Band bottom of a hexagonal array of quantum dots with space group P6₁

A particle in the infinite continuum has H = −∇²/(4π²) + V. The cell is spanned by two unit vectors 120° apart and a perpendicular one of length 1.6. With centres in fractional coordinates, V = −2 in balls of radius 0.23 centred at (1/4, 2/3, 0), (1/3, 7/12, 1/3), (5/12, 3/4, 2/3), (7/12, 1/4, 1/6), (2/3, 5/12, 5/6) and (3/4, 1/3, 1/2); and V = 0 elsewhere. Bound its least energy E₀.

Bounds are rounded outwards (lower ones down, upper ones up), and each term in a sum's upper bound is rounded up. Percentage widths come from the printed numbers.

The balls fill f = 6×(4π/3)×0.23³/(1.6×√3/2) ≈ 0.220685 of the cell. So ⟨V⟩ ≈ −0.44137, its variance is σ² ≈ 0.6879, and −2 ≤ E₀ ≤ −0.441. Wave vectors are listed in the reciprocal basis, so exp(2πi G·r) is periodic for integers G = (h, j, l), and |G|² = (4/3)[h² + hj + j² + (75/256)l²]. The ground state is periodic, and every wave but the constant has kinetic energy t = |G|² ≥ 0.390625. Temple's bound fails, since 0.390625 − 2 doesn't exceed ⟨V⟩. Capping all those t at 0.390625 lowers H to 0.390625 + V minus 0.390625 times the projector on the constant. So E is a lower bound if 0.390625 + V − E is positive, with harmonic mean at least 0.390625. At E = −1.711 that mean is 1/(0.220685/0.101625 + 0.779315/2.101625) ≈ 0.3933.

The Fourier coefficients are V(G) = V f F S, where F = 3(sin x − x cos x)/x³ at x = 2π|G| × radius, and S is the mean of exp(−2πi G·r) over the centres. Let w sum |V(G)|² over a set of equivalent G, so that by Parseval the w total σ². Among the first shells, it vanishes for (0, 0, 1), (0, 0, 2) and (0, 0, 3). Off the constant, H ≥ t − 2, so by the Schur complement any E below −1.609375 with Σ w/(t − 2 − E) ≤ ⟨V⟩ − E is a lower bound. Try E = −1.61, with F and w calculated from unrounded values:

G | count | t | x | F | S | w | w/(t − 0.39) ≤
(1, 0, 0) | 6 | 4/3 | 1.67 | 0.748 | −0.455 | 0.1355 | 0.1437
(1, 0, 1) | 12 | 331/192 | 1.90 | 0.683 | −0.106 − 0.106i | 0.0244 | 0.0183
(1, 0, 2) | 12 | 139/48 | 2.46 | 0.512 | 0.228 + 0.106i | 0.03863 | 0.0155
(1, 1, 0) | 6 | 4 | 2.89 | 0.379 | 0.744 | 0.09281 | 0.0258
(1, 1, 1) | 12 | 281/64 | 3.03 | 0.337 | 0.394 + 0.228i | 0.05515 | 0.0138

The remaining 0.3414, or 50% of σ², has t ≥ 931/192 and adds at most 0.0766. The total, 0.2937, is under ⟨V⟩ − E ≥ 1.1686, so E₀ ≥ −1.61, which beats −1.711.

In real space, cut out a ball of radius 0.276 around each dot, with a free (Neumann) wall, which can only lower the energy. These don't overlap, and H ≥ 0 between them. At E = −1.234 the radial solution sin(qr)/r has q ≈ 5.4991, no node, and u′/u ≈ −2.611 at r = 0.23. The outer solution, with decay rate 6.980 and no slope at the wall, has the lower value −2.612 there. Joined, they make a positive u with Hu ≥ Eu, so E₀ ≥ −1.234, which is better than −1.61.

Now keep all waves below t = Λ, and write [g] for a function's matrix in them. Schur's bound subtracts ([V²] − [V]²)/(Λ − 2 − E) from [V]. Capping the kinetic energy at Λ replaces [V] by [1/(Λ + V − E)]⁻¹ − Λ + E, since a positive g is at least [1/g]⁻¹. Either way, E is a lower bound if t plus that matrix has no eigenvalue below E.

waves | Λ | Ritz (upper) | Schur | capped | width/(⟨V⟩ − E₀) | time
1 | 0.391 | −0.44 | −2.04 | −1.72 | 522% | 3 ms
23 | 2.90 | −0.54 | −0.98 | −0.86 | 131% | 4 ms
43 | 4.39 | −0.59 | −0.81 | −0.76 | 69% | 6 ms
135 | 8.85 | −0.679 | −0.714 | −0.710 | 13% | 40 ms
391 | 52/3 | −0.682 | −0.697 | −0.696 | 5.7% | 0.5 s
989 | 31.1 | −0.6864 | −0.6913 | −0.6912 | 2.0% | 8.3 s

So −0.6912 ≤ E₀ ≤ −0.6864. The table's percentages take ⟨V⟩ − E₀ as 0.24503. From 135 waves on, the width falls about as Λ^−1.5. The Ritz state has kinetic energy 0.27, and 48% of its weight in the balls, which fill 22%.

Second-order perturbation theory has Σw/t ≈ 0.1016 + 0.0142 + 0.0133 + 0.0232 + 0.0126, plus at most 0.0705. Its energy, in [−0.677, −0.606], is provably too high.

At other strengths:

V scaled by | ⟨V⟩ | capped, one wave | E₀ from 391 waves
−1 | 0.441 | 0.074 | [0.2878, 0.2929]
0.25 | −0.110 | −0.270 | [−0.1242, −0.1235]
1 | −0.441 | −1.711 | [−0.696, −0.682]
4 | −1.765 | −7.699 | [−5.24, −5.10]